Lehmann's bounds on three ³Σu⁺ levels of He₄H⁷⁺ (line, R = 1.25 bohr)

Two electrons move in the continuum around fixed nuclei: He(1), He(2), H, He(3) and He(4) lie on a line in that order, with spacing R, where R = 1.25. In atomic units Ĥ = h₁ + h₂ + 1/r₁₂, with h = −∇²/2 − 2/r_He(1) − 2/r_He(2) − 1/r_H − 2/r_He(3) − 2/r_He(4). Energies omit the nuclear repulsion, 2·2/1.25 + 2·4/1.25 + 2·2/2.5 + 4/2.5 + 2·4/3.75 + 4/5 ≈ 15.733. The point group is D∞h, of whose rotations about the z axis only multiples of 45° are used to sort the states. In the sector ³Σu⁺ (transforming like z), the levels are E₀ ≤ E₁ ≤ …, with each multiplet counted once. Enclose the lowest few together.

Energy bounds are rounded outwards (lower ones and ρ down, upper ones up), and certified gaps are rounded up. Heights above E₀ and their percentages come from the printed bounds.

The states of h below −1.97 are counted by the eigenvalues above 1 of its Birman–Schwinger kernel. Expanding that in 1925 Sturmians, with a bound on the rest, shows that eigenvalue number 24 is at most 0.996, so there are only 23: 5×σg + 4×σu + 3×πu + 2×πg + δg + δu. Gaussian orbitals |i⟩ approximate those, and 2×σu + σg + πg + πu more allow for correlation. Bounds on their residuals prove h ≥ Σ eᵢ|i⟩⟨i| − 1.97(1 − P), where P projects on all 30. These are the main ones used below, with their radius about the centre of charge, their mean inverse distance from each kind of centre (which shows where they sit) and their e:

orbital | √⟨r²⟩ | ⟨1/r_He(1)⟩ | ⟨1/r_He(2)⟩ | ⟨1/r_H⟩ | e
1σg | 1.55 | 0.60 | 1.14 | 0.87 | −5.909
1σu | 1.74 | 0.69 | 1.16 | 0.68 | −5.758
2σg | 2.08 | 0.91 | 0.64 | 0.88 | −4.764
2σu | 2.32 | 1.03 | 0.75 | 0.56 | −4.413
3σg | 1.9 | 0.65 | 0.92 | 1.03 | −3.602
4σg | 2.3 | 0.39 | 0.50 | 0.67 | −2.843
3σu | 2.7 | 0.42 | 0.51 | 0.43 | −2.591

Without repulsion a configuration has its bare energy, the sum of its e. A state with an electron outside P is only known to lie above −5.909 − 1.97 = −7.879, a ceiling on every bound from these orbitals. Bazley's projection restores part of the repulsion: by Cauchy–Schwarz, 1/r₁₂ is at least the operator that is (Q r₁₂ Q)⁻¹ on a set Q of configurations and 0 elsewhere, so that replacement lowers every level.

Alone in Q, a configuration is lifted by 1/⟨r₁₂⟩, which is less than its true ⟨1/r₁₂⟩, while the others stay at their bare energies. The lowest few are:

sector | configuration | bare | ⟨r₁₂⟩ | bare + 1/⟨r₁₂⟩ | ⟨1/r₁₂⟩
³Σu⁺ | 1σg 1σu | −5.909 − 5.758 = −11.667 | 2.930 | −11.33 | 0.377
³Σu⁺ | 1σu 2σg | −5.758 − 4.764 = −10.522 | 2.624 | −10.14 | 0.520
³Σu⁺ | 1σg 2σu | −5.909 − 4.413 = −10.322 | 2.521 | −9.93 | 0.517
³Σu⁺ | 1σu 3σg | −5.758 − 3.602 = −9.360 | 2.276 | −8.92 | 0.562
³Σu⁺ | 2σg 2σu | −4.764 − 4.413 = −9.177 | 3.724 | −8.91 | 0.343
³Σu⁺ | 1σu 4σg | −5.758 − 2.843 = −8.601 | 2.666 | −8.23 | 0.448
³Σu⁺ | 1σg 3σu | −5.909 − 2.591 = −8.500 | 2.858 | −8.15 | 0.426

That projection supplies a ρ ≤ Eₙ. Take the lowest n Ritz functions ψ of K correlated Gaussians, with upper bounds λ and residuals r = (Ĥ − λ)ψ. If their matrix of (Ĥ − x)(Ĥ − ρ) has k negative eigenvalues, then at least k levels lie between x and ρ, so Eₙ₋ₖ > x. That is Lehmann's bound. Even with half its kinetic energy, h is certified to stay above −9.8. So with T the electrons' kinetic energy and any s > 0, Ĥ + c ≥ (T + s)/2 for c = 19.6 + s/2. Dividing the product by Ĥ + c gives a weighted bound, in which (ρ + c)μ takes the place of ‖r‖² when x is near λ, for a certified μ ≥ 2⟨r|(T + s)⁻¹|r⟩. For comparison, "one by one" estimates the gap from applying that to single functions from the top down, each taking as its ρ the better of the result for the level above and Bazley's bound on it.

³Σu⁺ has 6·6 (σg⊗σu) + 4·3 (πu⊗πg) + 1·1 (δg⊗δu) = 49 configurations. With Q made from the lowest orbitals:

orbitals | size of Q | E₀ ≥ | E₁ ≥ | E₂ ≥ | E₃ ≥
2 | 1 | −11.326 | −10.522 | −10.322 | −9.360
3 | 2 | −11.311 | −10.322 | −10.108 | −9.360
4 | 4 | −11.307 | −10.114 | −9.815 | −9.360
7 | 6 | −11.306 | −10.101 | −9.799 | −8.869
11 | 13 | −11.305 | −10.098 | −9.797 | −8.866
23 | 27 | −11.304 | −10.096 | −9.785 | −8.856
25 | 37 | −11.304 | −10.095 | −9.779 | −8.849
30 | 49 | −11.304 | −10.093 | −9.778 | −8.848

Take n = 3, ρ = −8.848, s = 5 and c = 22.1. In brackets is each Ritz value's gap to its weighted lower bound, with both rounded outwards:

K | λ₀ | λ₁ | λ₂ | seconds
12 | −11.210 (1.495) | −9.964 (1.996) | −9.603 (2.009) | 0.6
24 | −11.263 (0.242) | −10.043 (0.601) | −9.708 (0.904) | 1.6
48 | −11.281 (0.046) | −10.067 (0.130) | −9.737 (0.199) | 3.8
96 | −11.2848 (0.0057) | −10.071 (0.021) | −9.743 (0.032) | 11
192 | −11.28518 (0.00061) | −10.0726 (0.0019) | −9.7438 (0.0039) | 42
384 | −11.285226 (0.000065) | −10.07275 (0.00020) | −9.74398 (0.00035) | 180

At K = 384, the certified gaps compare with the estimates from the matrix's diagonal alone:

level | ‖r‖²/(ρ − λ) | unweighted gap | μ(ρ + c)/(ρ − λ) | weighted gap | one by one
E₀ | 0.178/2.437226 ≈ 0.073 | 0.074 | 1.17×10⁻⁵·13.252/2.437226 ≈ 6.4×10⁻⁵ | 0.000065 | 0.00012
E₁ | 0.226/1.22475 ≈ 0.18 | 0.19 | 1.78×10⁻⁵·13.252/1.22475 ≈ 0.00019 | 0.00020 | 0.00067
E₂ | 0.248/0.89598 ≈ 0.28 | 0.28 | 2.35×10⁻⁵·13.252/0.89598 ≈ 0.00035 | 0.00035 | 0.00035

level | leading configurations (uncertified) | best enclosure | height above E₀
E₀ | 1σg 1σu 99% | [−11.285291, −11.285226] | —
E₁ | 1σu 2σg 76%, 1σg 2σu 20% | [−10.07295, −10.07275] | [1.212276, 1.212541] (±0.011%)
E₂ | 1σg 2σu 77%, 1σu 2σg 20% | [−9.74433, −9.74398] | [1.540896, 1.541311] (±0.013%)